Moments of a positive wave function for a sextic potential in two dimensions

(a) A particle in two dimensions has H = −∇² + V with V = r⁶ − r⁴ − 4r² (ħ²/2m = 1). E₀ is its lowest energy. Enclose E₀ by the method of Handy and Bessis, with no trial state.
(b) E₀ is its lowest energy with angular momentum ℓ = 2. The rest is as in (a).

Bounds are rounded outwards (lower ones down, upper ones up). Gaps and percentages come from the rounded numbers as printed.

(a) The ground state has no node, so work among radial states. Here ∇²ψ = ψ″ + ψ′/r, with weight r.

The lowest eigenfunction ψ is positive, so μₙ = (r²ⁿ e^(r²/4 − r⁴/4), ψ) are moments of a positive measure; set μ₀ = 1. Moving H onto the test function gives Eμₙ = (H(r²ⁿ e^(r²/4 − r⁴/4)), ψ), which fixes each next moment.

Eμ₀ = −μ₀ − μ₁/4 gives μ₁ = −4E − 4. Now μ₁ ≥ 0, that is E ≤ −1.

Eμ₁ = −4μ₀ − 3μ₁ + 15μ₂/4 gives μ₂ = (−16E² − 64E − 32)/15. By Cauchy–Schwarz, μ₀μ₂ − μ₁² ≥ 0, that is −16E² − 34E − 17 ≥ 0. Its real zeros are near −1.32019 and −0.805. It is negative for E ≤ −1.321, so E₀ > −1.321.

Eμ₂ = −16μ₁ − 5μ₂ + 31μ₃/4 gives μ₃ = (−64E³ − 576E² − 5248E − 4480)/465. By Cauchy–Schwarz, μ₁μ₃ − μ₂² ≥ 0, that is −16E⁴ − 98E³ + 745E² + 1784E + 926 ≥ 0. Its real zeros are near −9.78, −1.21749, −0.849 and 5.72. It is negative on [−1.217, −1], so E₀ < −1.217.

Eμ₃ = −36μ₂ − 7μ₃ + 47μ₄/4 gives μ₄ = (−256E⁴ − 4096E³ − 108544E² − 450560E − 268288)/21855. By Cauchy–Schwarz, μ₂μ₄ − μ₃² ≥ 0, that is −16E⁶ − 226E⁵ + 3675E⁴ + 32176E³ − 98232E² − 300488E − 165324 ≥ 0. Its real zeros are near −19.9, −8.97, −1.29837, −0.832, 4.21 and 12.7. It is negative on [−1.321, −1.299], so E₀ > −1.299.

So −1.299 ≤ E₀ ≤ −1.217, a gap of 2.3% of the zero-point energy (3.62). Numerically (uncertified) E₀ ≈ −1.2563. On the same scale the lower bounds −1.321 and −1.299 miss it by 1.8% and 1.2%, and the upper bounds −1.000 and −1.217 by 7.1% and 1.1%.

(b) Writing ψ = r²e^(2iθ)f(r) makes f a radial function in 6 dimensions, with ∇²f = f″ + 5f′/r and weight r⁵.

The lowest eigenfunction f is positive, so μₙ = (r²ⁿ e^(r²/4 − r⁴/4), f) are moments of a positive measure; set μ₀ = 1. Moving H onto the test function gives Eμₙ = (H(r²ⁿ e^(r²/4 − r⁴/4)), f), which fixes each next moment.

Eμ₀ = 15μ₁/4 − 3μ₀ gives μ₁ = (4E + 12)/15. Now μ₁ ≥ 0, that is E ≥ −3.

Eμ₁ = −12μ₀ − 5μ₁ + 31μ₂/4 gives μ₂ = (16E² + 128E + 960)/465. By Cauchy–Schwarz, μ₀μ₂ − μ₁² ≥ 0, that is −16E² − 66E + 621 ≥ 0. Its real zeros are near −8.63 and 4.500. It is negative for E ≥ 4.6, so E₀ < 4.6.

Eμ₂ = −32μ₁ − 7μ₂ + 47μ₃/4 gives μ₃ = (64E³ + 960E² + 23296E + 74496)/21855. By Cauchy–Schwarz, μ₁μ₃ − μ₂² ≥ 0, that is −16E⁴ − 194E³ + 4031E² + 24816E − 60948 ≥ 0. Its real zeros are near −20.3, −7.23, 1.921 and 13.5. It is negative on [−3, 1.9], so E₀ > 1.9.

So 1.90 ≤ E₀ ≤ 4.60, a gap of 33% of the height above the bottom of the well (8.24). Numerically (uncertified) E₀ ≈ 3.357. On the same scale the lower bounds −3.00 and 1.90 miss it by 77% and 18%, and the upper by 15%.